Rydberg blockade on a hexagonal gyrobicupola, at detuning Δ = 0

Among 24 atoms, the blockaded pairs are the path 1–2–…–12, the path 13–14–…–18, the path 19–20–…–24, 1–12, 1–13, 1–24, 2–13, 2–19, 3–14, 3–19, 4–14, 4–20, 5–15, 5–20, 6–15, 6–21, 7–16, 7–21, 8–16, 8–22, 9–17, 9–22, 10–17, 10–23, 11–18, 11–23, 12–18, 12–24, 13–18, 19–24. No such pair may be doubly excited. In units of half the Rabi frequency, H = −Σ σˣᵢ − Δk on the allowed configurations, where k counts excited atoms and Δ = 0. Bound the lowest energy E₀.

Bounds, including those on Hψ/ψ, ⟨k⟩ and the cliques' levels, are rounded outwards (lower ones down, upper ones up). Widths come from the printed bounds.

Keeping the blockade only inside the cliques {1,2,13}, {3,4,14}, {5,6,15}, {7,8,16}, {9,10,17}, {11,12,18}, {19,24}, {20,21}, {22,23} enlarges the space, which can only lower the energy. Each clique is then a superatom whose drive grows as √size, with lowest level −√3 > −1.733 and −√2 > −1.415, so E₀ ≥ −6×1.733 − 3×1.415 = −14.643.

Off-diagonal elements are ≤ 0, so E₀ ≥ min Hψ/ψ for any ψ > 0 (Barta). The N(k) configurations with k excitations leave at most F(k) atoms free to be excited. Take ψ = 0.61ᵏ. Then Hψ/ψ (last column) is lowest for an excited set that leaves the most free:
k | N | such a set | its free atoms | F | −k/0.61 − 0.61F ≥
0 | 1 | {} | {1…24} | 24 | −14.64
1 | 24 | {1} | {3…11,14…23} | 19 | −13.23
2 | 228 | {1,18} | {3…10,14,15,16,19…23} | 16 | −13.04
3 | 1100 | {1,4,19} | {6…11,15,16,17,18,21,22,23} | 13 | −12.85
4 | 2886 | {1,5,14,19} | {7…11,16,17,18,21,22,23} | 11 | −13.27
5 | 4116 | {1,5,14,18,19} | {7,8,9,10,16,21,22,23} | 8 | −13.08
6 | 3044 | {1,4,8,15,19,21} | {10,11,17,18,23} | 5 | −12.89
7 | 1056 | {1,5,9,14,16,19,21} | {11,18,23} | 3 | −13.31
8 | 141 | {1,5,9,14,16,18,19,21} | {23} | 1 | −13.73
9 | 4 | {1,5,9,14,16,18,19,21,23} | {} | 0 | −14.76
So this ψ gives E₀ ≥ −14.76. From above, ψ = 0.55ᵏ weights the rows by N×0.3025ᵏ, mostly k = 0 (1.0%), k = 1 (7.5%), k = 2 (21.6%), k = 3 (31.5%), k = 4 (25.0%), k = 5 (10.8%) and k = 6 (2.4%). The unrounded weights give ⟨k⟩ ≥ 3.1515, so E₀ ≤ −(2/0.55)⟨k⟩ ≤ −11.46.

Now let ψ be any function of k. Barta gives E₀ ≥ −13.08 if every ratio r(k) = ψ(k+1)/ψ(k) has F(k)r(k) ≤ 13.08 − k/r(k−1). Rounding each down:
  r(0) = 13.08/24 → 0.545
  r(1) = (13.08 − 1/0.545)/19 → 0.5918
  r(2) = (13.08 − 2/0.5918)/16 → 0.6062
  r(3) = (13.08 − 3/0.6062)/13 → 0.6254
  r(4) = (13.08 − 4/0.6254)/11 → 0.6076
  r(5) = (13.08 − 5/0.6076)/8 → 0.6063
  r(6) = (13.08 − 6/0.6063)/5 → 0.6367
  r(7) = (13.08 − 7/0.6367)/3 → 0.6952
  r(8) = (13.08 − 8/0.6952)/1 → 1.5725
and finally 13.08 − 9/1.5725 ≈ 7.4 ≥ 0. This is a tridiagonal eigenproblem with squared off-diagonals (k+1)F(k) = 24, 38, 48, 52, 55, 48, 35, 24, 9. Rayleigh's upper bound replaces F(k) by its mean (k+1)N(k+1)/N(k), giving 24, 2²×228/24 ≈ 38.0, 3²×1100/228 ≈ 43.4, 4²×2886/1100 ≈ 42.0, 5²×4116/2886 ≈ 35.7, 6²×3044/4116 ≈ 26.6, 7²×1056/3044 ≈ 17.0, 8²×141/1056 ≈ 8.55, 9²×4/141 ≈ 2.30.

Or each excited atom brings its own factor:
atoms | neighbours | factor | true occupation ≈
1…12 | 1: {2,12,13,24} | 0.5 | 0.12
13…24 | 13: {1,2,14,18} | 0.71 | 0.14
Of the 12,600 configurations, none is worse than the first of these three:
  none excited, all free: −12×0.5 − 12×0.71 ≥ −14.520
  {4,8,12,13,15,17,19,21,23} excited, none free: −3/0.5 − 6/0.71 ≥ −14.451
  {4,8,12,13,15,17,19,21} excited, {23} free: −3/0.5 − 5/0.71 − 0.71 ≥ −13.753
So E₀ ≥ −14.520, against −14.76 with one factor.

Barta's and Rayleigh's bounds, each optimized separately, with parameters counted after symmetry and widths relative to the 11.5456 that driving provably gains:
  ψ(k), from the two tridiagonal eigenvalues (9 parameters, 0.4 s): [−13.0748, −11.4848], 14%
  a factor per excited atom (2 parameters): [−14.4853, −11.4715], 26%
  × a function of k (10 parameters): [−13.0748, −11.4890], 14%
  × a factor per free atom (12 parameters, 0.1 s): [−11.8641, −11.5413], 2.8%
  × second-neighbour pair factors (16 parameters, 0.1 s): [−11.7553, −11.5430], 1.8%
  eigenvector (all 12,600 configurations): [−11.5457, −11.5456]

Eigenvectors also give E₀ ≥ −10.7984 at Δ = −0.25 and −12.3681 at 0.25. By concavity in Δ, the ground state's ⟨k⟩ lies between 4(11.5456 − 10.7984) = 2.9888 and 4(12.3681 − 11.5456) = 3.29.